Two-electron density-matrix bounds for AsH₄⁺, (8e, 8o)

The model geometry is Td, with these bond lengths in Å: each As–H 1.49. H is the Coulomb Hamiltonian of 8 electrons in the 8 natural orbitals of a ¹A₁ CASSCF/cc-pVDZ solution, with 14 inner orbitals (7 a₁, 1 a₂, 3 b₁, 3 b₂) kept full. This finite model is defined by its integrals in double precision, and its lower bounds say nothing about the continuum.

Orbitals (C2v labels; main atomic weights):
1 (a₁): σ(As–H); As 4s 62%, H 1s 36%
2 (a₁): σ(As–H); H 1s 49%, As 4p 48%
3 (b₁): σ(As–H1, As–H2); H1/H2 1s 49%, As 4p 48%
4 (b₂): σ(As–H3, As–H4); H3/H4 1s 49%, As 4p 48%
5 (a₁): σ*(As–H); H 1s 58%, As 4s 37%
6 (a₁): σ*(As–H); As 4p 49%, H 1s 48%
7 (b₁): σ*(As–H1, As–H2); As 4p 49%, H1/H2 1s 48%
8 (b₂): σ*(As–H3, As–H4); As 4p 49%, H3/H4 1s 48%

The determinant Φ with occupations |22220000⟩ lies at −2236.2024 hartree. E is H's lowest singlet eigenvalue, in millihartree (mEh) from there, and −E will be called the correlation energy. How closely does each positivity condition bound E, and what does it forbid?

Energy bounds are rounded outwards (lower ones down, upper ones up). The gaps and percentages that follow come from the printed numbers, and are rounded down where marked ≥.

⟨H⟩ is linear in the one- and two-electron density matrices (the moments), so its minimum under conditions that every state obeys is a lower bound, here certified in interval arithmetic. The minimizing moments are called the optimum. With annihilators a, occupations n = a†a and their total N, ⟨B†B⟩ ≥ 0 for any linear combination B of monomials aa (D), a†a† (Q) or a†a (G). For aaa (T1) or a†aa (T2), the three-electron terms cancel in ⟨B†B + BB†⟩ ≥ 0. The moments are spin-invariant, and obey the sum rules ⟨X(N − 8)⟩ = ⟨XS_z⟩ = 0 for X = 1 or a†a. So the 8 electrons form 10 singlet and 18 triplet pairs, as do the 8 holes. The 352 distinct moments fill blocks of these sizes.
operators | A₁ | A₂ | B₁ | B₂
D, Q, spin 0 | 16 | 4 | 8 | 8
D, Q, spin 1 | 8 | 4 | 8 | 8
G, spin 0 | 24 | 8 | 16 | 16
G, spin 1 | 24 | 8 | 16 | 16
T1, spin 1/2 | 52 | 32 | 42 | 42
T1, spin 3/2 | 12 | 16 | 14 | 14
T2, spin 1/2 | 160 | 96 | 128 | 128
T2, spin 3/2 | 64 | 48 | 56 | 56

H couples Φ by V = 85 mEh to a function with occupations |22020020⟩ that lies Δ = 1347 above it, so those two alone reach about Δ/2 − √(V² + Δ²/4) = −5.3. Full CI (492 ¹A₁ functions) gives a state Ψ with the leading weights |22220000⟩ 0.952, |22020020⟩ 0.0042, |22200002⟩ 0.0042, |21120110⟩ 0.0039, |21210101⟩ 0.0039, |21121010⟩ 0.0035 and occupations 1.987, 1.971, 1.971, 1.971, 0.032, 0.022, 0.022, 0.022. Ψ proves E ≤ −65.1864 and is numerically exact, so a lower bound's gap to that is its own slack. Among cheaper upper bounds, CISD (51 functions) gives −62.7, CISDT (159 functions) gives −63.1 and CISDTQ (333 functions) gives −65.154.

In the ladder, Pauli caps each spin orbital at one electron. An eigenvalue is the least value of a condition's mean square over B with coefficients of norm 1, and the last column has those below −10⁻⁵ of the next two conditions, at each optimum.
conditions | E ≥ | gap | gap over −E | seconds | eigenvalues
D | −2513 | 2447.8136 | 3755% | 0.07 | Q −1.5, G −3.6
D+Pauli | −1729 | 1663.8136 | 2552% | 0.08 | Q −0.92, G −2.4
DQ | −149.0 | 83.8136 | 129% | 0.1 | G −0.19, T1 −0.061
DG | −86.5 | 21.3136 | 33% | 0.1 | Q −0.024, T1 −0.025
DQG | −81.79 | 16.6036 | 25% | 0.2 | T1 −0.012, T2 −0.020
DQG+T1 | −68.18 | 2.9936 | 4.6% | 0.4 | T2 −0.0019
DQG+T2 | −65.3156 | 0.1292 | 0.20% | 1.9 | T1 −0.00002
DQG+T1+T2 | −65.3142 | 0.1278 | 0.20% | 2.6 | –

D alone lets orbital 1 [σ(As–H)] hold 3.75 electrons, and Pauli closes 32% of the D gap.

The D+Pauli optimum violates Q, for example on orbital 2 [σ(As–H)]. For B = a†₂↑a†₂↓, B†B = (1−n₂↑)(1−n₂↓) = 1 − n₂↑ − n₂↓ + n₂↑n₂↓ has the mean 0.005 in Ψ, but −0.604 in that optimum. In all, Q closes 95% of the D+Pauli gap. Imposing this inequality alone gives E ≥ −1727, or 0.1% of the gain from Q.

The DQ optimum violates G, for example on orbitals 4 [σ(As–H3, As–H4)] and 8 [σ*(As–H3, As–H4)]. Take B₁ = a†₈↑a₈↓ and B₂ = a†₄↑a₄↓.
rounded mean of | Ψ | DQ
B₁†B₁ = (1−n₈↑)n₈↓ = n₈↓ − n₈↑n₈↓ | 0.006 | −0.007
B₂†B₂ = (1−n₄↑)n₄↓ = n₄↓ − n₄↑n₄↓ | 0.006 | −0.007
B₁†B₂ = a†₈↓a₈↑a†₄↑a₄↓ = a†₄↑a†₈↓a₈↑a₄↓ | 0.000 | 0.018
The last column's −0.007 for B₁ is already impossible, and the cross term makes it worse. For B = B₁ − B₂, ⟨B†B⟩ = −0.007 − 0.007 − 2×0.018 = −0.050, against 0.012 in Ψ. In all, G closes 80% of the DQ gap. Imposing this 2×2 block alone gives E ≥ −148.1, or 1.3% of the gain from G. All of G on these 2 orbitals gives E ≥ −148.1, or 1.3% of that gain.

The DG optimum violates Q, for example on orbitals 1 [σ(As–H)], 3 [σ(As–H1, As–H2)], 6 [σ*(As–H)] and 7 [σ*(As–H1, As–H2)]. Take B₁ = a†₇↑a†₇↓, B₂ = a†₆↑a†₆↓, B₃ = a†₃↑a†₃↓ and B₄ = a†₁↑a†₁↓.
rounded mean of | Ψ | DG
B₁†B₁ = (1−n₇↑)(1−n₇↓) = 1 − n₇↑ − n₇↓ + n₇↑n₇↓ | 0.9833 | 0.9806
B₂†B₂ = (1−n₆↑)(1−n₆↓) = 1 − n₆↑ − n₆↓ + n₆↑n₆↓ | 0.9814 | 0.9773
B₃†B₃ = (1−n₃↑)(1−n₃↓) = 1 − n₃↑ − n₃↓ + n₃↑n₃↓ | 0.0087 | 0.0106
B₄†B₄ = (1−n₁↑)(1−n₁↓) = 1 − n₁↑ − n₁↓ + n₁↑n₁↓ | 0.0018 | 0.0066
B₁†B₂ = a₇↓a₇↑a†₆↑a†₆↓ = a†₆↑a†₆↓a₇↓a₇↑ | 0.0034 | 0.0091
B₁†B₃ = a₇↓a₇↑a†₃↑a†₃↓ = a†₃↑a†₃↓a₇↓a₇↑ | −0.0653 | −0.0744
B₁†B₄ = a₇↓a₇↑a†₁↑a†₁↓ = a†₁↑a†₁↓a₇↓a₇↑ | −0.0193 | −0.0587
B₂†B₃ = a₆↓a₆↑a†₃↑a†₃↓ = a†₃↑a†₃↓a₆↓a₆↑ | −0.0274 | −0.0424
B₂†B₄ = a₆↓a₆↑a†₁↑a†₁↓ = a†₁↑a†₁↓a₆↓a₆↑ | −0.0193 | −0.0587
B₃†B₄ = a₃↓a₃↑a†₁↑a†₁↓ = a†₁↑a†₁↓a₃↓a₃↑ | 0.0029 | −0.0003
For B = B₁ + B₂ + 6B₃ + 7B₄, the last column gives ⟨B†B⟩ = 0.9806 + 0.9773 + 36×0.0106 + 49×0.0066 + 2×0.0091 − 12×0.0744 − 14×0.0587 − 12×0.0424 − 14×0.0587 − 84×0.0003 = −0.3893, against 0.9637 in Ψ. In all, Q closes 22% of the DG gap. Imposing this 4×4 block alone gives E ≥ −86.3, or 4.2% of the gain from Q. All of Q on these 4 orbitals gives E ≥ −86.2, or 6.4% of that gain.

The DQG optimum violates T1, for example on orbitals 1 [σ(As–H)], 7 [σ*(As–H1, As–H2)] and 8 [σ*(As–H3, As–H4)]. For B = a₈↓a₇↑a₁↑ (braces are anticommutators), {B†, B} = n₁↑n₇↑n₈↓ + (1−n₁↑)(1−n₇↑)(1−n₈↓) = 1 − n₁↑ − n₇↑ − n₈↓ + n₁↑n₇↑ + n₁↑n₈↓ + n₇↑n₈↓ has the mean 0.004 in Ψ, but −0.003 in that optimum. In all, T1 closes 82% of the DQG gap. Imposing this inequality alone gives E ≥ −81.73, or 0.4% of the gain from T1. All of T1 on these 3 orbitals gives E ≥ −81.63, or 1.2% of that gain.

The DQG optimum violates T2, for example on orbitals 1 [σ(As–H)], 4 [σ(As–H3, As–H4)] and 7 [σ*(As–H1, As–H2)]. For B = a†₄↓a₇↓a₁↑, {B†, B} = n₁↑(1−n₄↓)n₇↓ + (1−n₁↑)n₄↓(1−n₇↓) = n₄↓ − n₁↑n₄↓ + n₁↑n₇↓ − n₄↓n₇↓ has the mean 0.004 in Ψ, but −0.002 in that optimum. In all, T2 closes 99.2% of the DQG gap. Imposing this inequality alone gives E ≥ −81.76, or 0.2% of the gain from T2. All of T2 on these 3 orbitals gives E ≥ −81.54, or 1.5% of that gain.

The DQG+T1 optimum violates T2, for example on orbitals 5, 6 [σ*(As–H)], 7 [σ*(As–H1, As–H2)] and 8 [σ*(As–H3, As–H4)]. Take B₁ = a†₅↓a₆↑a₅↑, B₂ = a†₇↓a₇↑a₆↑ and B₃ = a†₈↓a₈↑a₆↑.
rounded mean of | Ψ | DQG+T1
{B₁†, B₁} = n₅↑(1−n₅↓)n₆↑ + (1−n₅↑)n₅↓(1−n₆↑) = n₅↓ − n₅↑n₅↓ + n₅↑n₆↑ − n₅↓n₆↑ | 0.006602 | 0.005176
{B₂†, B₂} = n₆↑n₇↑(1−n₇↓) + (1−n₆↑)(1−n₇↑)n₇↓ | 0.003522 | 0.003208
{B₃†, B₃} = n₆↑n₈↑(1−n₈↓) + (1−n₆↑)(1−n₈↑)n₈↓ | 0.003522 | 0.003208
{B₁†, B₂} = −[n₆↑ + (1−n₆↑)]a†₅↑a†₇↓a₇↑a₅↓ = −a†₅↑a†₇↓a₇↑a₅↓ | 0.003235 | 0.002853
{B₁†, B₃} = −[n₆↑ + (1−n₆↑)]a†₅↑a†₈↓a₈↑a₅↓ = −a†₅↑a†₈↓a₈↑a₅↓ | 0.003235 | 0.002852
{B₂†, B₃} = [n₆↑ + (1−n₆↑)]a†₇↑a†₈↓a₈↑a₇↓ = a†₇↑a†₈↓a₈↑a₇↓ | −0.000083 | −0.000157
For B = B₁ − B₂ − B₃, the last column gives ⟨B†B + BB†⟩ = 0.005176 + 0.003208 + 0.003208 − 2×0.002853 − 2×0.002852 − 2×0.000157 = −0.000132, against 0.000540 in Ψ. In all, T2 closes 96% of the DQG+T1 gap. Imposing this 3×3 block alone gains next to nothing. All of T2 on these 4 orbitals gives E ≥ −68.16, or 0.7% of the gain from T2.

The optima's moments, here and above, are uncertified. In this selection, n with no arrow counts both spins, and S is an orbital's spin.
rounded mean of | Ψ | DQG+T1+T2 | DQG+T1 | DQG | DQ
n₁ | 1.987 | 1.987 | 1.987 | 1.973 | 1.951
n₂, n₃, n₄ | 1.971 | 1.971 | 1.970 | 1.969 | 1.952
n₅ | 0.032 | 0.032 | 0.033 | 0.031 | 0.049
n₆, n₇, n₈ | 0.022 | 0.022 | 0.024 | 0.030 | 0.048
a†₇↑a†₇↓a₃↓a₃↑ | −0.065 | −0.065 | −0.068 | −0.072 | −0.142
a†₅↑a†₅↓a₂↓a₂↑ | −0.041 | −0.041 | −0.046 | −0.056 | −0.071
a†₆↑a†₆↓a₂↓a₂↑ | −0.041 | −0.041 | −0.040 | −0.019 | −0.082
S₂·S₃ | −0.006 | −0.006 | −0.005 | −0.006 | −0.015
S₅·S₆ | −0.005 | −0.005 | −0.004 | −0.003 | −0.012

So −65.3142 ≤ E ≤ −65.1864. CISD provably holds at least 62.7/81.79 ≥ 76.6% of the correlation energy by DQG, and 62.7/65.3142 ≥ 95.9% by DQG+T1+T2.